Order of two Bloch levels at S in a rectangular lattice with plane group p2mm

A particle in the infinite continuum has H = −∇² + V, with

V = 0.3 C₁ + 0.2 C₂
C₁ = cos x
C₂ = cos 2x cos y

The coordinates are the phases bᵢ·r of the cell's reciprocal basis, so ∇² = ∂x² + 2∂y², with energies in units of ħ²b₁²/2m. Reciprocal vectors G = (h, j) have integer entries, and |G|² = h² + 2j².

At Bloch vector k = (1/2, 1/2), sector A is odd under (x, y) → (−x, y) and (−x, −y). Sector B is even under (−x, y), and odd under (x, −y). Bound their lowest levels, E_A and E_B, and Δ = E_B − E_A.

Bounds are rounded outwards (lower ones down, upper ones up). Percentages and bounds on Δ come from the printed numbers.

Term by term, V ≥ v = −(0.3×1 + 0.2×1) = −0.5.

Sector A has symmetrized waves of kinetic energy 0.75, 2.75, 4.75, …, of which eight are needed.

function | kinetic energy t | mean square
f₁ = sin(x/2) cos(y/2) | 0.75 | 1/4
f₂ = sin(3x/2) cos(y/2) | 2.75 | 1/4
f₃ = sin(x/2) cos(3y/2) | 4.75 | 1/4
f₄ = sin(5x/2) cos(y/2) | 6.75 | 1/4
f₅ = sin(3x/2) cos(3y/2) | 6.75 | 1/4
f₆ = sin(5x/2) cos(3y/2) | 10.75 | 1/4
f₇ = sin(7x/2) cos(y/2) | 12.75 | 1/4
f₈ = sin(7x/2) cos(3y/2) | 16.75 | 1/4

C₁f₁ = −(1/2) f₁ + (1/2) f₂
C₂f₁ = −(1/4) f₂ + (1/4) f₄ − (1/4) f₅ + (1/4) f₆
Vf₁ = −0.15 f₁ + 0.1 f₂ + 0.05 f₄ − 0.05 f₅ + 0.05 f₆
C₁f₂ = (1/2) f₁ + (1/2) f₄
C₂f₂ = −(1/4) f₁ − (1/4) f₃ + (1/4) f₇ + (1/4) f₈
Vf₂ = 0.1 f₁ − 0.05 f₃ + 0.15 f₄ + 0.05 f₇ + 0.05 f₈

So f₁ has energy θ = 0.75 − 0.15 = 0.6, and squared couplings (after normalization) w₂ = 0.1² = 0.01, w₄ = 0.05² = 0.0025, w₅ = 0.05² = 0.0025 and w₆ = 0.05² = 0.0025. Orthogonal to f₁ and f₂, H ≥ t + v ≥ 4.75 − 0.5 = 4.25. So E = 0.5943 is a lower bound if the Schur complement of H − E on f₁ and f₂ is nonnegative. Each other function lowers that by at most the product of its couplings over t + v − E, which leaves 1/4 × [[a, b], [b, c]], with
a = 0.0057 − 0.005/5.6557 − 0.0025/9.6557 ≥ 0.00455
c = 2.1557 − 0.0025/3.6557 − 0.0225/5.6557 − 0.0025/11.6557 − 0.0025/15.6557 ≥ 2.15066
|b| = |0.1 − 0.0075/5.6557| ≤ 0.09868
As a > 0 and ac ≥ b², E_A ≥ 0.5943. From above, f₁ + u f₂ has energy (0.6 + 0.2 u + 2.75 u²)/(1 + u²), and u = −0.046 gives E_A ≤ 0.5954.

Sector B starts at t = 0.75, 2.75, 4.75, …, of which eight are needed.

function | t | mean square
g₁ = cos(x/2) sin(y/2) | 0.75 | 1/4
g₂ = cos(3x/2) sin(y/2) | 2.75 | 1/4
g₃ = cos(x/2) sin(3y/2) | 4.75 | 1/4
g₄ = cos(5x/2) sin(y/2) | 6.75 | 1/4
g₅ = cos(3x/2) sin(3y/2) | 6.75 | 1/4
g₆ = cos(5x/2) sin(3y/2) | 10.75 | 1/4
g₇ = cos(7x/2) sin(y/2) | 12.75 | 1/4
g₈ = cos(7x/2) sin(3y/2) | 16.75 | 1/4

C₁g₁ = (1/2) g₁ + (1/2) g₂
C₂g₁ = −(1/4) g₂ − (1/4) g₄ + (1/4) g₅ + (1/4) g₆
Vg₁ = 0.15 g₁ + 0.1 g₂ − 0.05 g₄ + 0.05 g₅ + 0.05 g₆
C₁g₂ = (1/2) g₁ + (1/2) g₄
C₂g₂ = −(1/4) g₁ + (1/4) g₃ − (1/4) g₇ + (1/4) g₈
Vg₂ = 0.1 g₁ + 0.05 g₃ + 0.15 g₄ − 0.05 g₇ + 0.05 g₈

Here θ = 0.75 + 0.15 = 0.9, and w₂ = 0.1² = 0.01, w₄ = 0.05² = 0.0025, w₅ = 0.05² = 0.0025 and w₆ = 0.05² = 0.0025. Keeping g₁ and g₂, with E = 0.8932 below 4.75 − 0.5:
a = 0.0068 − 0.005/5.3568 − 0.0025/9.3568 ≥ 0.00559
c = 1.8568 − 0.0025/3.3568 − 0.0225/5.3568 − 0.0025/11.3568 − 0.0025/15.3568 ≥ 1.85147
|b| = |0.1 + 0.0075/5.3568| ≤ 0.10141
As a > 0 and ac ≥ b², E_B ≥ 0.8932. From above, g₁ + u g₂ has energy (0.9 + 0.2 u + 2.75 u²)/(1 + u²), and u = −0.054 gives E_B ≤ 0.8947.

So far 0.2978 ≤ Δ ≤ 0.3004, which already puts A lower. Now let P project on a sector's n functions of least kinetic energy, listed above or not. Ritz's upper bound ignores the rest. Schur's lower bound keeps the couplings to them, but lowers V to −0.5 among them. Aronszajn's lowers W = V + 0.5 ≥ 0 to WP(PWP)⁻¹PW, and also bounds the second level, which Temple's inequality needs.

sector | n | Ritz (upper) | Schur | Aronszajn | Temple | (upper − best lower)/splitting | time
A | 1 | 0.6000 | 0.5928 | 0.5929 | 0.5896 | 2.4% | 3 ms
A | 3 | 0.5954 | 0.5943 | 0.5943 | 0.5921 | 0.37% | 3 ms
A | 8 | 0.59439166 | 0.59439103 | 0.59439103 | 0.59438702 | 0.00021% | 3 ms
B | 1 | 0.9000 | 0.8914 | 0.8915 | 0.8872 | 2.8% | 3 ms
B | 3 | 0.8947 | 0.8932 | 0.8932 | 0.8900 | 0.50% | 3 ms
B | 8 | 0.89336468 | 0.89336383 | 0.89336383 | 0.89335757 | 0.00028% | 3 ms

Hence 0.29897217 ≤ Δ ≤ 0.29897365, and A is lower. Among all the levels at this k (uncertified), E_A is band 2 and E_B is band 4.

First-order perturbation theory gives Δ = 0.3. Second order gives 0.6 − 0.01/2 − 0.005/6 − 0.0025/10 ≈ 0.5939167 for A, which is provably too low, by about 0.16% of |Δ|. For B it gives 0.9 − 0.01/2 − 0.005/6 − 0.0025/10 ≈ 0.8939167, which is provably too high, by about 0.18% of |Δ|.

Against E_A ≈ 0.5943911 (from a more precise calculation), at n = 3 the Ritz value, 0.5953576, is 0.0009665 too high and the Schur bound, 0.5943285, is 0.0000626 too low. The omitted part of the state has mean kinetic energy 7.5 and mean potential −0.09 (uncertified), where the bound assumes −0.5. Giving every omitted function the least of their kinetic energies, 6.75, makes the Schur bound 0.5941447, which multiplies its error by 3.9.